A moment bootstrap for the Hubbard model on a chain with triangles, four-rings and four sites per cell at n = 1

Spin-½ electrons move on an infinite one-dimensional lattice with sites A, B, C and D in each cell. Each cell's bonds, with the far end's cell offset in brackets, are of five types:
  α: A–B, A–D
  β: A–C
  γ: B–D
  δ: A–A(1)
  ζ: C–C(1)
Coordination numbers are 5 for A, 2 for B and D, and 3 for C.

  H = −Σ_bonds t T_ij + Σ_sites U d_i,

with T_ij = Σ_σ (c†_iσ c_jσ + h.c.), n_i = n_i↑ + n_i↓ and d_i = n_i↑ n_i↓. Here t = 1 and U = 8. There is n = 1 electron per site, and e is the ground-state energy per site. Which families of operators raise the lower bound on e most?

Bounds on e are rounded outwards (lower ones down, upper ones up). Gaps and percentages come from the rounded bounds.

For any operators O_a, the matrix ⟨O_a† O_b⟩ is positive semidefinite. The expectation values (moments) of a ground state averaged over the symmetries of H obey this. So the least energy of all symmetric moments that do, and that have the given density, is a lower bound, which a sum of squares certifies. Sites are named by position, so B1 is site B of cell 1. The equations of motion
  [c↑(A1), H] = −[c↑(A0) + c↑(B1) + c↑(C1) + c↑(D1) + c↑(A2)] + 8 n↓(A1) c↑(A1),
  [c↑(B0), H] = −[c↑(A0) + c↑(D0)] + 8 n↓(B0) c↑(B0),
  [c↑(C1), H] = −[c↑(C0) + c↑(A1) + c↑(C2)] + 8 n↓(C1) c↑(C1)
suggest which O to try.

Positive density matrices on single bonds, kept throughout, give e ≥ −1.6056. At that optimum the amplitudes g = ⟨c†_i↑ c_j↑⟩ around site A have Σg² = 5 × 0.416² ≈ 0.865, above Pauli's limit ⟨n↑⟩(1 − ⟨n↑⟩) = 0.500 × 0.500 ≈ 0.250. Operators are taken from windows: those of radius 0 and 1, counted in bonds, around the sites A0 B0 C0 D0 A1 C1 hold 6 and 12 sites. Taking as O every c_i and c†_i in the largest window gives −1.1064. That optimum has Σg² = 2 × 0.226² + 0.225² + 2 × 0.184² ≈ 0.220. The site is empty, spin up, spin down or doubly occupied with probabilities 0.027, 0.473, 0.473 and 0.027, for which Cauchy–Schwarz allows 0.473(√0.027 + √0.027)² ≈ 0.051, so no state has these moments. Adding b_iσ = (2n_i,−σ − 1)c_iσ gives −0.5632.

Upper bounds come from trial states. Uncorrelated sites, filled at random so as to minimize just the on-site terms, have energy 0. A Hartree–Fock state in a doubled cell (local spins up to 0.48, hardly any net spin) gives e ≤ −0.2988. Matrix-product states of bond dimension 16, 40 and 100 give e ≤ −0.3599, −0.3863 and −0.3933. A gap is the distance from a lower bound to −0.3933, relative to the energy 0.3933 gained over the uncorrelated sites.

Each round now tries every remaining family and keeps the best. One-site operators fill the window of radius 1, and the others that of radius 0, which has 7 bonds. Here a pair i, j is a bond; a triple i, j, k is any three connected sites; l is two bonds from i; ñ_i = n_i − 1; S is the spin. Adjoints and all spin components are included. The 4-site ρ is the density matrix of the sites A0 B0 C0 D0 and A0 C0 A1 C1. A ground state also has ⟨[H, O]⟩ = 0, which is tried for number-conserving O of low degree whose equation needs no new moments. Trials above a size limit were skipped. Each entry is the rise of the rounded lower bound, in percent of the distance 0.1699 from −0.5632 to the upper bound, and 0 stands for anything under 0.05.
family | new moments at first | round 1 | round 2 | round 3 | round 4 | round 5
{n_i, n_i², S_i, c†_i c_j} | 187 | 14.8 | 0.1 | 1.2 | 0 | not tried
{c_i c_i, c_i c_j} | 67 | 3.5 | 0 | 0 | 0 | 0
ñ_i c_j | 141 | 4.8 | 2.4 | 2.2 | 1.1 | not tried
S_i c_j | 162 | 49.7 | kept | kept | kept | kept
c†_i c_j c_j | 141 | 6.4 | 1.7 | 1.9 | 1.3 | not tried
{c†_i b_j, b†_i b_j} | 266 | 15.1 | 0 | 0.6 | 0 | not tried
S_i b_j | 162 | 35.8 | 14.7 | kept | kept | kept
ñ_i b_j | 141 | 6.5 | 0.2 | 1.8 | 0.5 | not tried
c†_i c_j c_k | 734 | 9.2 | 5.1 | 4.0 | not tried | not tried
S_i c_l | 150 | 2.8 | 5.1 | 5.2 | 3.1 | kept
S_i S_l | 22 | 0 | 0 | 0 | 0 | 0
4-site ρ | 964 | 37.2 | 6.2 | 6.7 | kept | kept
⟨[H, O]⟩ = 0 | 0 | 0.3 | 0.2 | 0.1 | 0.4 | 0.4
Once S_i b_j is in, the gain from ñ_i b_j grows from 0.2% to 1.8%. Most of what 4-site ρ offered in round 1 is also supplied by S_i c_j.

In the ladder each row adds to those above it. The last columns are some uncertified means at one optimum. Sums and limits use their unrounded values.
added | moments | largest matrix | seconds for this solve alone | lower bound | gap | d_i on B and D | T_ij on α | T_ij on β | T_ij on δ | S_i·S_j on α | Σg² | its Cauchy–Schwarz limit
bonds only | 50 | 4 | <0.1 | −1.6056 | 308% | 0.111 | 1.664 | 1.664 | 1.664 | −0.583 | 0.865 | 0.173
c_i | 64 | 12 | <0.1 | −1.1064 | 181% | 0.027 | 0.904 | 0.900 | 0.737 | −0.710 | 0.220 | 0.051
b_i | 100 | 24 | <0.1 | −0.5632 | 43% | 0.036 | 0.577 | 0.548 | 0.586 | −0.598 | 0.103 | 0.112
S_i c_j | 262 | 38 | 0.1 | −0.4788 | 22% | 0.035 | 0.417 | 0.503 | 0.673 | −0.138 | 0.094 | 0.119
S_i b_j | 479 | 52 | 0.2 | −0.4539 | 15% | 0.032 | 0.372 | 0.479 | 0.692 | −0.112 | 0.091 | 0.121
4-site ρ | 1321 | 52 | 3 | −0.4426 | 13% | 0.031 | 0.300 | 0.458 | 0.728 | −0.029 | 0.091 | 0.122
S_i c_l | 1515 | 64 | 3 | −0.4373 | 11% | 0.031 | 0.300 | 0.451 | 0.705 | −0.029 | 0.086 | 0.118
⟨[H, O]⟩ = 0 | 1515 | 64 | 4 | −0.4367 | 11% | 0.030 | 0.273 | 0.443 | 0.705 | −0.023 | 0.084 | 0.114
A spin with five neighbours has Σ_j S_i·S_j ≥ −1.75. In the row 'b_i', site A holds a spin with probability 0.871, which allows −1.524, yet the sum is −2.509. The later rows respect this to 0.01 at that site.

From the bound −0.4367 after round 5, leaving out c_i costs 0.1537; b_i costs 0.1376; S_i b_j costs 0.0221; S_i c_j costs 0.0101; 4-site ρ costs 0.0073; S_i c_l costs 0.0053; ⟨[H, O]⟩ = 0 costs 0.0006.

The gap 0.0434 of the best bound splits among the terms of H by the difference of their uncertified means:
term | coefficient per site | mean in the bound | in the best trial state | part of the gap
d_i on A | 2 | 0.07293 | 0.06634 | −0.0132
d_i on B and D | 4 | 0.02987 | 0.02923 | −0.0026
d_i on C | 2 | 0.05544 | 0.04614 | −0.0186
T_ij on α bonds | −0.5 | 0.27305 | 0.24625 | 0.0134
T_ij on β bonds | −0.25 | 0.44334 | 0.50477 | −0.0154
T_ij on γ bonds | −0.25 | 0.85911 | 0.89404 | −0.0087
T_ij on δ bonds | −0.25 | 0.70487 | 0.52731 | 0.0444
T_ij on ζ bonds | −0.25 | 0.69811 | 0.52219 | 0.0440
These approximate parts add up to 0.0433.

Result: −0.4367 ≤ e ≤ −0.3933, a gap of 11%. The best mean-field energy found, −0.2988, is too high by 0.0945 to 0.1379.